Bounds from concavity in the Hubbard model on a chain with triangles and four sites per cell at n = 1

Spin-½ electrons move on an infinite one-dimensional lattice with sites A, B, C and D in each cell. Each cell's bonds, with the far end's cell offset in brackets, are of three types:
  α: A–B, C–D
  β: B–D, D–B(1)
  γ: B–B(1), D–D(1)
Coordination numbers are 1 for A and C, and 5 for B and D.

  H = −Σ_bonds t T_ij + Σ_sites U d_i,

with T_ij = Σ_σ (c†_iσ c_jσ + h.c.), n_i = n_i↑ + n_i↓ and d_i = n_i↑ n_i↓. Here t = 1 and U = 5. There is n = 1 electron per site, and e is the ground-state energy per site. What do energy bounds at other values of U prove about w = ⟨∂H/∂U⟩ per site, in any ground state at U = 5?

Bounds on e and w are rounded outwards (lower ones down, upper ones up). Gaps come from the printed numbers.

Here w = 0.5⟨d_i on A and C⟩ + 0.5⟨d_i on B and D⟩, averaged over equivalent terms. The ground state at U = 5 is a trial state at any other U, so e(U) ≤ e(5) + (U − 5)w. A lower bound at a larger U therefore limits w from below, and one at a smaller U from above.

Lower bounds come from Anderson's argument. In a symmetry-averaged state equivalent terms have equal means, so one cell of H − μ Σ n_i has the same mean as any cluster operator h with the same total coefficient for each type of term. That mean is at least the lowest level of h over all particle numbers. The equivalent sites are A ~ C and B ~ D. The coefficients are optimized on the sites B0 C0 D0 B1, and then on B0 D0 A1 B1 C1 D1 B2 D2, there with T_ij and S_i·S_j allowed on further pairs (S_i the spin at i), in 14 s a point. Sites are named by position, so B1 is site B of cell 1. Upper bounds are from matrix-product states of bond dimension up to 56. The gap between the two is given relative to the energy that the upper bound gains over uncorrelated sites, filled at random so as to minimize just the on-site terms. These have energy 0.

At U = 5, with sites numbered from 1 as listed, the coefficients on four sites, at μ = 1.94, round to
  h = −2 T_23 − 2(T_13 + T_34)/2 − 2 T_14 + 10 d_2 + 8.94(d_1 + d_4)/2 + 1.06 d_3 − 3.88 n_2 − 4.69(n_1 + n_4)/2 + 0.81 n_3.
With 0, 1, 2, … electrons the lowest levels are about 0.00, −5.10, −9.65, −12.531, −12.531, −10.24, −6.60, −2.47, 4.48. The proved minimum gives e ≥ [−12.5315 + 1.94 × 4]/4 ≥ −1.193.

At U = 10, the coefficients on four sites, at μ = 4.54, round to
  h = −2 T_23 − 2(T_13 + T_34)/2 − 2 T_14 + 20 d_2 + 18.03(d_1 + d_4)/2 + 1.97 d_3 − 9.08 n_2 − 9.61(n_1 + n_4)/2 + 0.53 n_3.
The levels are about 0.00, −9.51, −16.61, −21.235, −21.235, −18.12, −13.91, −7.70, 3.68. The proved minimum gives e ≥ [−21.2347 + 4.54 × 4]/4 ≥ −0.769.

The table's other lower bounds, including all those on 8 sites, come from separate certificates that are not shown. Unless stated otherwise, what follows uses the better lower bound in each row.
U | lower bound, 4 sites | lower bound, 8 sites | upper bound | gap
0 | −2.091 | −1.392 | – | –
1.25 | −1.802 | −1.126 | – | –
2.5 | −1.560 | −0.917 | −0.864 | 6.1%
3.75 | −1.359 | −0.755 | – | –
5 | −1.193 | −0.631 | −0.574 | 9.9%
7.5 | −0.943 | −0.460 | – | –
10 | −0.769 | −0.354 | −0.317 | 12%
15 | −0.553 | −0.237 | – | –
20 | −0.428 | −0.177 | – | –

The chords from U = 5 are:
  to 0: w ≤ (−0.574 + 1.392)/5 ≤ 0.164
  to 1.25: w ≤ (−0.574 + 1.126)/3.75 ≤ 0.148
  to 2.5: w ≤ (−0.574 + 0.917)/2.5 ≤ 0.138
  to 3.75: w ≤ (−0.574 + 0.755)/1.25 ≤ 0.145
  to 7.5: w ≥ (−0.460 + 0.574)/2.5 ≥ 0.045
  to 10: w ≥ (−0.354 + 0.574)/5 ≥ 0.044
  to 15: w ≥ (−0.237 + 0.574)/10 ≥ 0.033
  to 20: w ≥ (−0.177 + 0.574)/15 ≥ 0.026
So 0.045 ≤ w ≤ 0.138, from U = 7.5 and 2.5. The trial state has 0.085 (uncertified). With four sites the range is 0.009 to 0.304. The short chord to 3.75 is not the best, and over so small a step the gap 0.057 amounts to 0.046 in w.

At U = 2.5 the best chords go to 5 and 1.25: w ≥ (−0.631 + 0.864)/2.5 ≥ 0.093 and w ≤ (−0.864 + 1.126)/1.25 ≤ 0.210, against 0.152 in the trial state.
At U = 10 the best chords go to 15 and 7.5: w ≥ (−0.237 + 0.317)/5 ≥ 0.016 and w ≤ (−0.317 + 0.460)/2.5 ≤ 0.058, against 0.029 in the trial state.
Thus w falls by at least 0.035 from U = 2.5 to 10. Concavity also fills in the table: e(6.25) is at least the average of −0.631 and −0.460, so at least −0.546, and at most −0.574 + 1.25 × (0.138) ≤ −0.401.